Which solvable potential comes closest to a sum of inverse powers?

In the continuum in three dimensions, H = −∇² + V(r) (ħ = 1, mass ½), with V(r) = −4/r + 6/r^(3/2). With n radial nodes, bound the levels (n = 1, ℓ = 2), (n = 2, ℓ = 1), (n = 3, ℓ = 0) and (n = 0, ℓ = 6) by pointwise comparison with solvable potentials. Errors, in brackets, are relative to the binding energy.

Bounds are rounded outwards (lower ones down, upper ones up). Errors and the gap come from the printed numbers.

Let U be V plus the centrifugal term. If U − W ≥ c everywhere, min–max puts each level above c plus W's level, and U − W ≤ c puts it below. Each c is proved in interval arithmetic, for rounded parameters. Only some of the forms tried are listed. On each side the last is the best, leaving aside any that barely improves on a simpler one. Errors are measured from the middle of the node count's interval.

For n = 1, ℓ = 2, U = −4/r + 6/r^(3/2) + 6/r², and a validated node count gives −0.082699 < E < −0.082698.
- The Coulomb form, W = s(s − 1)/r² − b/r, has the level −b²/(2n + 2s)². With s = 3 and b = 1.84: W = 6/r² − 1.84/r and U − W ≥ −0.04148, tightest at r ≈ 17. Adding −(1.84/8)² ≈ −0.05290 gives E ≥ −0.0944 (14%).
- The Pöschl–Teller form, W = α²s(s − 1)/sinh²(αr) − α²b(b + 1) sech²(αr), has the level −α²(b − s − 2n)² if b > s + 2n. With α = 0.055, s = 2.58 and b = 6.72: W = 0.01233111/sinh²(0.055r) − 0.15693216 sech²(0.055r) and U − W ≥ −0.07086, tightest at r ≈ 8.4 and 28. Adding −(0.055·2.14)² ≈ −0.01385 gives E ≥ −0.0848 (2.5%).
- From below, the search found no gain from moving s away from 3 in the Coulomb form.
- Pöschl–Teller, with α = 0.029, s = 3.43 and b = 14.4: W = 0.0070096509/sinh²(0.029r) − 0.18650016 sech²(0.029r) and U − W ≤ 0.0014, tightest at r ≈ 24 and ∞. Adding −(0.029·8.97)² ≈ −0.06767 gives E ≤ −0.0662 (20%).
- Kratzer, with s = 4.73 and b = 3.23: W = 17.6429/r² − 3.23/r and U − W ≤ 0.00021, tightest at r ≈ 15 and ∞. Adding −(3.23/11.46)² ≈ −0.07944 gives E ≤ −0.0792 (4.2%).
- The trigonometric Rosen–Morse form, W = s(s − 1)α²/sin²(αr) − bα cot(αr), has the level −b²/(2n + 2s)² + α²(n + s)² inside a wall at π/α. With α = 0.019, s = 4.14 and b = 2.53: W = 0.0046928556/sin²(0.019r) − 0.04807 cot(0.019r) and U − W ≤ −0.031269, tightest at r ≈ 29. Adding 0.09766² − (2.53/10.28)² ≈ −0.051032 gives E ≤ −0.08230 (0.48%).
The gap is 3.0%. This is how far the two best curves lie from U:
r | 6.8 | 12 | 26 | 33 | 41
probability inside r | 2% | 16% | 51% | 85% | 98%
Pöschl–Teller, below | 0.00347 | 0.00344 | 0.00013 | 0.00122 | 0.00592
trigonometric Rosen–Morse, above | 0.00156 | 0.00075 | 0.00006 | 0.00007 | 0.00069

For n = 2, ℓ = 1, U = −4/r + 6/r^(3/2) + 2/r², and a validated node count gives −0.072845 < E < −0.072844.
- Coulomb, with s = 2 and b = 1.84: W = 2/r² − 1.84/r and U − W ≥ −0.04148, tightest at r ≈ 17. Adding −(1.84/8)² ≈ −0.05290 gives E ≥ −0.0944 (30%).
- Pöschl–Teller, with α = 0.055, s = 1.88 and b = 7.63: W = 0.00500456/sinh²(0.055r) − 0.1991868725 sech²(0.055r) and U − W ≥ −0.06829, tightest at r ≈ 6.1 and 32. Adding −(0.055·1.75)² ≈ −0.00926 gives E ≥ −0.0776 (6.5%).
- Pöschl–Teller, with α = 0.022, s = 2.64 and b = 17: W = 0.0020955264/sinh²(0.022r) − 0.148104 sech²(0.022r) and U − W ≤ 0.00006, tightest at r ≈ 32 and ∞. Adding −(0.022·10.36)² ≈ −0.05195 gives E ≤ −0.0518 (29%).
- Kratzer, with s = 4.17 and b = 3.2: W = 13.2189/r² − 3.2/r and U − W ≤ 0.00016, tightest at r ≈ 14 and ∞. Adding −(3.2/12.34)² ≈ −0.06725 gives E ≤ −0.0670 (8.0%).
- Trigonometric Rosen–Morse, with α = 0.018, s = 3.49 and b = 2.49: W = 0.0028155924/sin²(0.018r) − 0.04482 cot(0.018r) and U − W ≤ −0.030314, tightest at r ≈ 36. Adding 0.09882² − (2.49/10.98)² ≈ −0.041662 gives E ≤ −0.07197 (1.2%).

For n = 3, ℓ = 0, U = −4/r + 6/r^(3/2), and a validated node count gives −0.06070 < E < −0.06069.
- Coulomb, with s = 1 and b = 1.84: W = −1.84/r and U − W ≥ −0.04148, tightest at r ≈ 17. Adding −(1.84/8)² ≈ −0.05290 gives E ≥ −0.0944 (56%).
- The Morse form, W = α²b²(e^(−2α(r − s)) − 2e^(−α(r − s))), has the level −α²(b − n − ½)² if b > n + ½, on the whole line, which only lowers it. With α = 0.11, s = 7.66 and b = 4.55: W = 0.25050025[e^(−0.22(r − 7.66)) − 2e^(−0.11(r − 7.66))] and U − W ≥ −0.06228, tightest at r ≈ 3.8 and 39. Adding −(0.11·1.05)² ≈ −0.01334 gives E ≥ −0.0757 (25%).
- Pöschl–Teller, with α = 0.018, s = 2.1 and b = 19.2: W = 0.00074844/sinh²(0.018r) − 0.12566016 sech²(0.018r) and U − W ≤ 0.00036, tightest at r ≈ 39 and ∞. Adding −(0.018·11.1)² ≈ −0.03992 gives E ≤ −0.0395 (35%).
- Kratzer, with s = 3.95 and b = 3.23: W = 11.6525/r² − 3.23/r and U − W ≤ 0.00016, tightest at r ≈ 15 and ∞. Adding −(3.23/13.9)² ≈ −0.05400 gives E ≤ −0.0538 (11%).
- Trigonometric Rosen–Morse, with α = 0.016, s = 3.1 and b = 2.48: W = 0.00166656/sin²(0.016r) − 0.03968 cot(0.016r) and U − W ≤ −0.0276, tightest at r ≈ 6.1 and 44. Adding 0.0976² − (2.48/12.2)² ≈ −0.031796 gives E ≤ −0.0593 (2.3%).

For n = 0, ℓ = 6, U = −4/r + 6/r^(3/2) + 42/r², and a validated node count gives −0.0450733 < E < −0.0450732.
- Coulomb, with s = 7 and b = 2.55: W = 42/r² − 2.55/r and U − W ≥ −0.012546, tightest at r ≈ 39. Adding −(2.55/14)² ≈ −0.033176 gives E ≥ −0.04573 (1.5%).
- Morse, with α = 0.052, s = 34.3 and b = 2.42: W = 0.0158357056[e^(−0.104(r − 34.3)) − 2e^(−0.052(r − 34.3))] and U − W ≥ −0.035338, tightest at r ≈ 28 and 48. Adding −(0.052·1.92)² ≈ −0.009968 gives E ≥ −0.04531 (0.53%).
- Pöschl–Teller, with α = 0.025, s = 5.34 and b = 9.5: W = 0.01448475/sinh²(0.025r) − 0.06234375 sech²(0.025r) and U − W ≥ −0.034404, tightest at r ≈ 28 and 48. Adding −(0.025·4.16)² ≈ −0.010816 gives E ≥ −0.04522 (0.33%).
- Pöschl–Teller, with α = 0.018, s = 7.18 and b = 18.7: W = 0.0143766576/sinh²(0.018r) − 0.11935836 sech²(0.018r) and U − W ≤ 0.00051, tightest at r ≈ 40. Adding −(0.018·11.52)² ≈ −0.04300 gives E ≤ −0.0424 (5.9%).
- Kratzer, with s = 8.28 and b = 3.51: W = 60.2784/r² − 3.51/r and U − W ≤ 0.000065, tightest at r ≈ 37. Adding −(3.51/16.56)² ≈ −0.044926 gives E ≤ −0.04486 (0.47%).
- Trigonometric Rosen–Morse, with α = 0.0061, s = 7.83 and b = 3.09: W = 0.001989949869/sin²(0.0061r) − 0.018849 cot(0.0061r) and U − W ≤ −0.0083867, tightest at r ≈ 27. Adding 0.047763² − (3.09/15.66)² ≈ −0.0366531 gives E ≤ −0.045039 (0.076%).

By these comparisons, the step from (n = 1, ℓ = 2) up to (n = 2, ℓ = 1) is between 0.0047 and 0.0129, which proves their order.